At which order in the interaction does each density-matrix bound fail? PH₂⁻, (8e, 6o)

The model geometry is C2v, with these bond lengths in Å: each P–H 1.45. Angle: H1–P–H2 91°. H is the Coulomb Hamiltonian of 8 electrons in the 6 active orbitals of a ¹A₁ CASSCF/cc-pVDZ solution, with 5 inner orbitals (3 a₁, 1 b₁, 1 b₂) kept full. The orbitals listed are the canonical Hartree–Fock orbitals of this H. This finite model is defined by its integrals in double precision, and its lower bounds say nothing about the continuum.

Orbitals (C2v labels; main atomic weights):
1 (a₁): σ(P–H); P 3s 61%, H 1s 32%
2 (b₂): σ(P–H); H 1s 57%, P 3p 42%
3 (a₁): on P; P 3p 61%, P 3s 20%
4 (b₁): P 3pπ
5 (b₂): σ*(P–H); P 3p 58%, H 1s 42%
6 (a₁): σ*(P–H); H 1s 47%, P 3p 36%

The determinant Φ with occupations |222200⟩ lies at −341.8527 hartree. E is H's lowest singlet eigenvalue, in millihartree (mEh) from there, and −E will be called the correlation energy. Now let F be Φ's Fock operator and H(λ) = F + λ(H − F), with integrals again in double precision. E(λ) is its lowest singlet eigenvalue minus ⟨Φ|H(λ)|Φ⟩. How do the lower bounds on E(λ)/λ² depend on λ?

Energy bounds are rounded outwards (lower ones down, upper ones up). The gaps and percentages that follow come from the printed numbers, and are rounded up where marked ≤.

⟨H⟩ is linear in the one- and two-electron density matrices (the moments), so its minimum under conditions that every state obeys is a lower bound, here certified in interval arithmetic. The minimizing moments are called the optimum. With annihilators a, occupations n = a†a and their total N, ⟨B†B⟩ ≥ 0 for any linear combination B of monomials aa (D), a†a† (Q) or a†a (G). For aaa (T1) or a†aa (T2), the three-electron terms cancel in ⟨B†B + BB†⟩ ≥ 0. The moments are spin-invariant, and obey the sum rules ⟨X(N − 8)⟩ = ⟨XS_z⟩ = 0 for X = 1 or a†a.

The orbital energies are −519, −226, −129, −16, 604, 764 mEh. As λ → 0, E/λ² tends to the MP2 energy. In it, moving electrons i,j → a,b gives −c(x² + y² − xy)/Δ, with the repulsion integrals x = (i,a|j,b) and y = (i,b|j,a), the rise Δ in orbital energies, and c = 1, 2 or 4 orderings of the indices. The largest terms are:
2,3 → 5,6: (2,5|3,6) = 45 and (2,6|3,5) = 45, so −4×(45² + 45² − 45×45)/1723 = −4.7
2,2 → 5,5: (2,5|2,5) = 79, so −79²/1660 = −3.8
3,3 → 5,5: (3,5|3,5) = 64, so −64²/1466 = −2.8
2,2 → 6,6: (2,6|2,6) = 73, so −73²/1980 = −2.7
1,2 → 5,6: (1,5|2,6) = 34 and (1,6|2,5) = 39, so −4×(34² + 39² − 34×39)/2113 = −2.6
1,1 → 6,6: (1,6|1,6) = 64, so −64²/2566 = −1.6
3,3 → 6,6: (3,6|3,6) = 43, so −43²/1786 = −1.0
From unrounded integrals, all terms add up to −21.48 (uncertified).

Bounds on E/λ², from above by the numerically exact full-CI state Ψ, with each gap as a share of that correlation energy. Pauli caps each spin orbital at one electron, and – was not solved. At λ = 2, the lowest state is no longer one that resembles Φ.
λ | weight of Φ | upper | D+Pauli | DQ | DG | DQG | DQG+T1 | DQG+T1+T2
1/32 | 0.99999 | −21.703 | −33804 (155657%) | −34.14 (57%) | −25.11 (16%) | −22.312 (2.8%) | −21.990 (1.3%) | –
1/16 | 0.99995 | −21.935 | −17183 (78236%) | −34.39 (57%) | −25.43 (16%) | −22.549 (2.8%) | −22.221 (1.3%) | –
1/8 | 0.9998 | −22.4134 | −8887 (39550%) | −34.92 (56%) | −26.09 (16%) | −23.041 (2.8%) | −22.700 (1.3%) | −22.4135 (≤ 0.00045%)
1/4 | 0.9991 | −23.4382 | −4750 (20166%) | −36.04 (54%) | −27.53 (17%) | −24.099 (2.8%) | −23.730 (1.2%) | −23.4384 (≤ 0.00086%)
1/2 | 0.9957 | −25.8099 | −2705 (10380%) | −38.58 (49%) | −31.02 (20%) | −26.548 (2.9%) | −26.135 (1.3%) | −25.8103 (0.0015%)
1 | 0.973 | −32.4314 | −1972 (5981%) | −45.26 (40%) | −41.91 (29%) | −33.524 (3.4%) | −32.980 (1.7%) | −32.4351 (0.011%)
2 | 0.000 | −69.418 | −1366 (1868%) | −148.0 (113%) | −116.3 (68%) | −74.61 (7.5%) | −72.14 (3.9%) | −69.673 (0.37%)
−1/2 | 0.9978 | −18.4244 | −4102 (22164%) | −31.33 (70%) | −21.06 (14%) | −18.966 (2.9%) | −18.710 (1.6%) | −18.4246 (≤ 0.0011%)
−1 | 0.993 | −16.1557 | −2320 (14260%) | −29.64 (83%) | −18.38 (14%) | −16.653 (3.1%) | −16.445 (1.8%) | −16.1566 (0.0056%)
seconds at λ = 1 | – | – | 0.02 | 0.03 | 0.04 | 0.07 | 0.09 | 0.4

If a gap in E goes as λᵖ, then doubling λ multiplies the gap in E/λ² by 2ᵖ⁻².
conditions | λ | p
D+Pauli | 1/32 to 1/16 | 2 + log₂(17161.065/33782.297) = 1.0
DQ | 1/32 to 1/16 | 2 + log₂(12.455/12.437) = 2.0
DG | 1/32 to 1/16 | 2 + log₂(3.495/3.407) = 2.0
DQG | 1/32 to 1/16 | 2 + log₂(0.614/0.609) = 2.0
DQG+T1 | 1/32 to 1/16 | 2 + log₂(0.286/0.287) = 2.0
To judge by these couplings: D+Pauli fails already at first order; DQ, DG, DQG and DQG+T1 get the second-order (MP2) term wrong; DQG+T1+T2 is too tight to measure.

An eigenvalue is the least value of a condition's mean square over B with coefficients of norm 1. These are uncertified, like the moments below (– if above −10⁻⁵).
λ | 1/8 | 1/4 | 1/2 | 1 | 2 | −1/2 | −1
G at the DQ optimum | −0.00058 | −0.0025 | −0.012 | −0.068 | −0.85 | −0.0048 | −0.014
T1 at the DQG optimum | – | −0.00004 | −0.00018 | −0.0010 | −0.035 | −0.00008 | −0.00023
T2 at the DQG optimum | −0.00002 | −0.00008 | −0.00038 | −0.0024 | −0.068 | −0.00018 | −0.00054

At λ = 1/4, the DQ optimum violates G, for example on orbitals 5, 6 [σ*(P–H)]. Take B₁ = a†₆↑a₅↓ and B₂ = a†₅↑a₆↓.
rounded mean of | Ψ | DQ
B₁†B₁ = n₅↓(1−n₆↑) = n₅↓ − n₅↓n₆↑ | 0.0004 | 0.0002
B₂†B₂ = (1−n₅↑)n₆↓ = n₆↓ − n₅↑n₆↓ | 0.0002 | 0.0000
B₁†B₂ = a†₅↓a₆↑a†₅↑a₆↓ = −a†₅↑a†₅↓a₆↓a₆↑ | −0.0002 | −0.0005
In the last column B₂ has a mean square of about zero, which by Cauchy–Schwarz leaves no room for such a cross term. For B = B₁ + B₂, ⟨B†B⟩ = 0.0002 + 0.0000 − 2×0.0005 = −0.0008, against 0.0002 in Ψ.

At λ = 1/4, the DQG optimum violates T1, for example on orbitals 1, 2 [σ(P–H)], 3 [on P] and 5, 6 [σ*(P–H)]. Take B₁ = a₆↓a₆↑a₂↑, B₂ = a₅↓a₅↑a₂↑, B₃ = a₆↓a₅↑a₁↑ and B₄ = a₆↓a₅↑a₃↑ (braces are anticommutators).
rounded mean of | Ψ | DQG
{B₁†, B₁} = n₂↑n₆↑n₆↓ + (1−n₂↑)(1−n₆↑)(1−n₆↓) = 1 − n₂↑ − n₆↑ − n₆↓ + n₂↑n₆↑ + n₂↑n₆↓ + n₆↑n₆↓ | 0.000299 | 0.000327
{B₂†, B₂} = n₂↑n₅↑n₅↓ + (1−n₂↑)(1−n₅↑)(1−n₅↓) | 0.000282 | 0.000268
{B₃†, B₃} = n₁↑n₅↑n₆↓ + (1−n₁↑)(1−n₅↑)(1−n₆↓) | 0.000157 | 0.000153
{B₄†, B₄} = n₃↑n₅↑n₆↓ + (1−n₃↑)(1−n₅↑)(1−n₆↓) | 0.000149 | 0.000126
{B₁†, B₂} = [n₂↑ + (1−n₂↑)]a†₆↑a†₆↓a₅↓a₅↑ = a†₆↑a†₆↓a₅↓a₅↑ | 0.000246 | 0.000259
{B₁†, B₃} = [n₆↓ + (1−n₆↓)]a†₂↑a†₆↑a₅↑a₁↑ = a†₂↑a†₆↑a₅↑a₁↑ | −0.000126 | −0.000136
{B₁†, B₄} = [n₆↓ + (1−n₆↓)]a†₂↑a†₆↑a₅↑a₃↑ = a†₂↑a†₆↑a₅↑a₃↑ | −0.000159 | −0.000155
{B₂†, B₃} = [n₅↑ + (1−n₅↑)]a†₂↑a†₅↓a₆↓a₁↑ = a†₂↑a†₅↓a₆↓a₁↑ | −0.000070 | −0.000061
{B₂†, B₄} = [n₅↑ + (1−n₅↑)]a†₂↑a†₅↓a₆↓a₃↑ = a†₂↑a†₅↓a₆↓a₃↑ | −0.000152 | −0.000113
{B₃†, B₄} = [n₅↑n₆↓ − (1−n₅↑)(1−n₆↓)]a†₁↑a₃↑ = −(1 − n₅↑ − n₆↓)a†₁↑a₃↑ | 0.000003 | −0.000010
For B = 4B₁ − 2B₂ + 3B₃ + 3B₄, the last column gives ⟨B†B + BB†⟩ = 16×0.000327 + 4×0.000268 + 9×0.000153 + 9×0.000126 − 16×0.000259 − 24×0.000136 − 24×0.000155 + 12×0.000061 + 12×0.000113 − 18×0.000010 = −0.000405, against 0.000608 in Ψ.

At λ = 1/4, the DQG optimum violates T2, for example on orbitals 1, 2 [σ(P–H)], 3 [on P] and 5, 6 [σ*(P–H)]. Take B₁ = a†₅↓a₆↑a₂↓, B₂ = a†₆↓a₆↑a₁↓ and B₃ = a†₆↓a₆↑a₃↓.
rounded mean of | Ψ | DQG
{B₁†, B₁} = n₂↓(1−n₅↓)n₆↑ + (1−n₂↓)n₅↓(1−n₆↑) = n₅↓ − n₂↓n₅↓ + n₂↓n₆↑ − n₅↓n₆↑ | 0.000300 | 0.000310
{B₂†, B₂} = n₁↓n₆↑(1−n₆↓) + (1−n₁↓)(1−n₆↑)n₆↓ | 0.000157 | 0.000113
{B₃†, B₃} = n₃↓n₆↑(1−n₆↓) + (1−n₃↓)(1−n₆↑)n₆↓ | 0.000149 | 0.000095
{B₁†, B₂} = −[n₆↑ + (1−n₆↑)]a†₂↓a†₆↓a₅↓a₁↓ = −a†₂↓a†₆↓a₅↓a₁↓ | 0.000126 | 0.000136
{B₁†, B₃} = −[n₆↑ + (1−n₆↑)]a†₂↓a†₆↓a₅↓a₃↓ = −a†₂↓a†₆↓a₅↓a₃↓ | 0.000159 | 0.000155
{B₂†, B₃} = [n₆↑(1−n₆↓) − (1−n₆↑)n₆↓]a†₁↓a₃↓ = (n₆↑ − n₆↓)a†₁↓a₃↓ | 0.000003 | 0.000000
For B = B₁ − B₂ − B₃, the last column gives ⟨B†B + BB†⟩ = 0.000310 + 0.000113 + 0.000095 − 2×0.000136 − 2×0.000155 + 2×0.000000 = −0.000064, against 0.000042 in Ψ.

At λ = 2, the DQ optimum violates G, for example on orbitals 2 [σ(P–H)] and 5 [σ*(P–H)]. Take B₁ = a†₅↑a₂↓ and B₂ = a†₂↑a₅↓.
rounded mean of | Ψ | DQ
B₁†B₁ = n₂↓(1−n₅↑) = n₂↓ − n₂↓n₅↑ | 0.345 | 0.287
B₂†B₂ = (1−n₂↑)n₅↓ = n₅↓ − n₂↑n₅↓ | 0.155 | 0.279
B₁†B₂ = a†₂↓a₅↑a†₂↑a₅↓ = −a†₂↑a†₂↓a₅↓a₅↑ | 0.000 | 0.465
In the last column the cross term's size exceeds the Cauchy–Schwarz limit √(0.287×0.279) = 0.283. For B = B₁ − B₂, ⟨B†B⟩ = 0.287 + 0.279 − 2×0.465 = −0.364, against 0.500 in Ψ.

At λ = −1, the DG optimum violates Q, for example on orbitals 4 [P 3pπ] and 6 [σ*(P–H)]. For B = a†₄↑a†₆↓, B†B = (1−n₄↑)(1−n₆↓) = 1 − n₄↑ − n₆↓ + n₄↑n₆↓ has the mean 0.0001 in Ψ, but −0.0004 in that optimum.

The DQ gap is 1.4 times the DG gap with repulsion (λ = 1), and 6.1 times it with attraction (λ = −1).